Checking a proposed bound for six Majorana fermions with nine couplings

The γᵢ are Hermitian, with γᵢγⱼ + γⱼγᵢ = 2δᵢⱼ, and act on 8 states, of both fermion parities. A string is a Hermitian product such as iγ₁γ₂, and squares to 1. A bound on the lowest eigenvalue E₀ is claimed by adding the numbered lines. Is the proof sound, and is the claim true?
  (a) H = −3iγ₃γ₆ + iγ₄γ₆ + γ₁γ₂γ₃γ₅ + 2γ₁γ₂γ₅γ₆ + 2γ₁γ₃γ₄γ₆ + γ₁γ₃γ₅γ₆ + γ₂γ₃γ₄γ₅ + 3γ₂γ₃γ₅γ₆ − 3γ₂γ₄γ₅γ₆
    (1) 2γ₁γ₂γ₅γ₆ + 2γ₁γ₃γ₄γ₆ + γ₂γ₃γ₄γ₅ ≥ −3, as the strings commute, and their product keeps the three terms from all being negative
    (2) γ₁γ₂γ₃γ₅ ≥ −1
    (3) −3iγ₃γ₆ − 3γ₂γ₄γ₅γ₆ ≥ −3√2, as these anticommute
    (4) iγ₄γ₆ + γ₁γ₃γ₅γ₆ + 3γ₂γ₃γ₅γ₆ ≥ −√11, as these anticommute
    Claim: E₀ ≥ −4 − 3√2 − √11
  (b) H = −4iγ₃γ₆ − iγ₄γ₆ − 3γ₁γ₂γ₃γ₅ − 3γ₁γ₂γ₅γ₆ + 2γ₁γ₃γ₄γ₆ − γ₁γ₃γ₅γ₆ − γ₂γ₃γ₄γ₅ − 4γ₂γ₃γ₅γ₆ + 2γ₂γ₄γ₅γ₆
    (1) −3γ₁γ₂γ₃γ₅ + 2γ₁γ₃γ₄γ₆ + 2γ₂γ₄γ₅γ₆ ≥ −3, as one term is frustrated
    (2) −γ₂γ₃γ₄γ₅ − 4iγ₃γ₆ ≥ −4, as when one string is ±1 the rest have mean 0
    (3) −iγ₄γ₆ − 3γ₁γ₂γ₅γ₆ − γ₁γ₃γ₅γ₆ − 4γ₂γ₃γ₅γ₆ ≥ −4, as when one string is ±1 the rest have mean 0
    Claim: E₀ ≥ −11

Proved bounds are rounded outwards (lower ones down, upper ones up). Percentages come from the rounded numbers as printed.

(a) Line by line:
(1) (γ₁γ₂γ₅γ₆)(γ₁γ₃γ₄γ₆) = −γ₂γ₃γ₄γ₅, so when the first two terms are negative the third is negative too. The least value is −5, not −3.
(2) (γ₁γ₂γ₃γ₅)² = 1, so the minimum is −1.
(3) (−3iγ₃γ₆ − 3γ₂γ₄γ₅γ₆)² = 18, so the minimum is −3√2.
(4) (iγ₄γ₆ + γ₁γ₃γ₅γ₆ + 3γ₂γ₃γ₅γ₆)² = 11, so the minimum is −√11.
The left sides add up to H. With line (1) corrected, the argument proves only E₀ ≥ −5 − 1 − 3√2 − √11 = −6 − 3√2 − √11 ≥ −13.5593, against the claimed −4 − 3√2 − √11 ≈ −11.5593.

For an upper bound, start from the state with iγ₁γ₃ = iγ₂γ₅ = iγ₄γ₆ = −1. With c = cos θ and s = sin θ, U = exp(iθG/2) has U†PU = cP + i·sPG if P anticommutes with G. Apply U in turn for
  G = iγ₃γ₄, c₁ = 3/5, s₁ = 4/5
  G = iγ₃γ₆, c₂ = 21/29, s₂ = 20/29
Only products of the fixed strings have nonzero means in the starting state, so ⟨iγ₃γ₆⟩ = s₁ = 4/5, ⟨iγ₄γ₆⟩ = −c₁c₂ = −63/145, ⟨γ₁γ₂γ₃γ₅⟩ = ⟨γ₂γ₄γ₅γ₆⟩ = c₁c₂ = 63/145, ⟨γ₁γ₂γ₅γ₆⟩ = ⟨γ₂γ₃γ₄γ₅⟩ = −c₁s₂ = −12/29, ⟨γ₁γ₃γ₄γ₆⟩ = −1, ⟨γ₁γ₃γ₅γ₆⟩ = 0, ⟨γ₂γ₃γ₅γ₆⟩ = −s₁ = −4/5. This gives ⟨H⟩ = −3·(4/5) − 63/145 + 63/145 + 2·(−12/29) + 2·(−1) − 12/29 + 3·(−4/5) − 3·(63/145) = −271/29 ≤ −9.3448. That does not contradict the claim.

On any set of mutually anticommuting strings P, Σ⟨P⟩² ≤ 1, because the operator Σ⟨P⟩P has the mean Σ⟨P⟩² and squares to that same number. These inequalities can be added with weights. The weighted sets
  5 × {γ₁γ₃γ₄γ₆, γ₁γ₃γ₅γ₆}
  4 × {γ₁γ₂γ₃γ₅, γ₁γ₂γ₅γ₆, γ₁γ₃γ₅γ₆, γ₂γ₃γ₅γ₆}
  4 × {iγ₄γ₆, γ₁γ₂γ₅γ₆, γ₁γ₃γ₅γ₆, γ₂γ₃γ₅γ₆}
  2 × {γ₂γ₃γ₄γ₅, γ₂γ₃γ₅γ₆, γ₂γ₄γ₅γ₆}
  5 × {iγ₃γ₆, γ₂γ₃γ₄γ₅, γ₂γ₄γ₅γ₆}
  5 × {iγ₃γ₆, γ₁γ₂γ₅γ₆, γ₂γ₄γ₅γ₆}
add up to 10⟨iγ₃γ₆⟩² + 4⟨iγ₄γ₆⟩² + 4⟨γ₁γ₂γ₃γ₅⟩² + 13⟨γ₁γ₂γ₅γ₆⟩² + 5⟨γ₁γ₃γ₄γ₆⟩² + 13⟨γ₁γ₃γ₅γ₆⟩² + 7⟨γ₂γ₃γ₄γ₅⟩² + 10⟨γ₂γ₃γ₅γ₆⟩² + 12⟨γ₂γ₄γ₅γ₆⟩² ≤ 25. By Cauchy–Schwarz, with each squared coupling divided by its coefficient in that sum,
  ⟨H⟩² ≤ 25·(9/10 + 1/4 + 1/4 + 4/13 + 4/5 + 1/13 + 1/7 + 9/10 + 9/12) = 39835/364,
so E₀ ≥ −10.4613. The claim is true, though its proof was not sound.

Hence −10.4613 ≤ E₀ ≤ −9.3448, a gap of 12% of the trial energy's depth below the spectrum's mean (at 0). Numerically (uncertified) E₀ ≈ −9.4498, so the lower bound has 91% of the slack.

(b) Line by line:
(1) (−γ₁γ₂γ₃γ₅)(γ₁γ₃γ₄γ₆) = γ₂γ₄γ₅γ₆, so when the first two terms are negative the third is positive. The cheapest term to give up leaves −3.
(2) (−γ₂γ₃γ₄γ₅ − 4iγ₃γ₆)² = 17, so the minimum is −√17, not −4. It is reached where no one string is ±1.
(3) (−iγ₄γ₆ − 3γ₁γ₂γ₅γ₆ − γ₁γ₃γ₅γ₆ − 4γ₂γ₃γ₅γ₆)² = 27, so the minimum is −3√3, not −4. It is reached where no one string is ±1.
The left sides add up to H. With lines (2) and (3) corrected, the argument proves only E₀ ≥ −3 − √17 − 3√3 = −3 − 3√3 − √17 ≥ −12.3193, against the claimed −11.

For an upper bound, start from the state with iγ₁γ₄ = −1, iγ₂γ₅ = iγ₃γ₆ = 1. Apply U in turn for
  G = iγ₄γ₆, c₁ = 15/17, s₁ = 8/17
  G = iγ₃γ₄, c₂ = 24/25, s₂ = 7/25
Then ⟨iγ₃γ₆⟩ = ⟨γ₂γ₃γ₅γ₆⟩ = c₁c₂ = 72/85, ⟨iγ₄γ₆⟩ = ⟨γ₁γ₂γ₃γ₅⟩ = ⟨γ₂γ₄γ₅γ₆⟩ = c₁s₂ = 21/85, ⟨γ₁γ₂γ₅γ₆⟩ = ⟨γ₂γ₃γ₄γ₅⟩ = s₁ = 8/17, ⟨γ₁γ₃γ₄γ₆⟩ = −1, ⟨γ₁γ₃γ₅γ₆⟩ = 0. This gives ⟨H⟩ = −4·(72/85) − 21/85 − 3·(21/85) − 3·(8/17) + 2·(−1) − 8/17 − 4·(72/85) + 2·(21/85) = −948/85 ≤ −11.1529. That is below the claimed bound, so the claim is false.

Hence −12.3193 ≤ E₀ ≤ −11.1529, a gap of 10% of the trial energy's depth below the spectrum's mean (at 0). Numerically E₀ ≈ −11.2469, so the lower bound has 92% of the slack.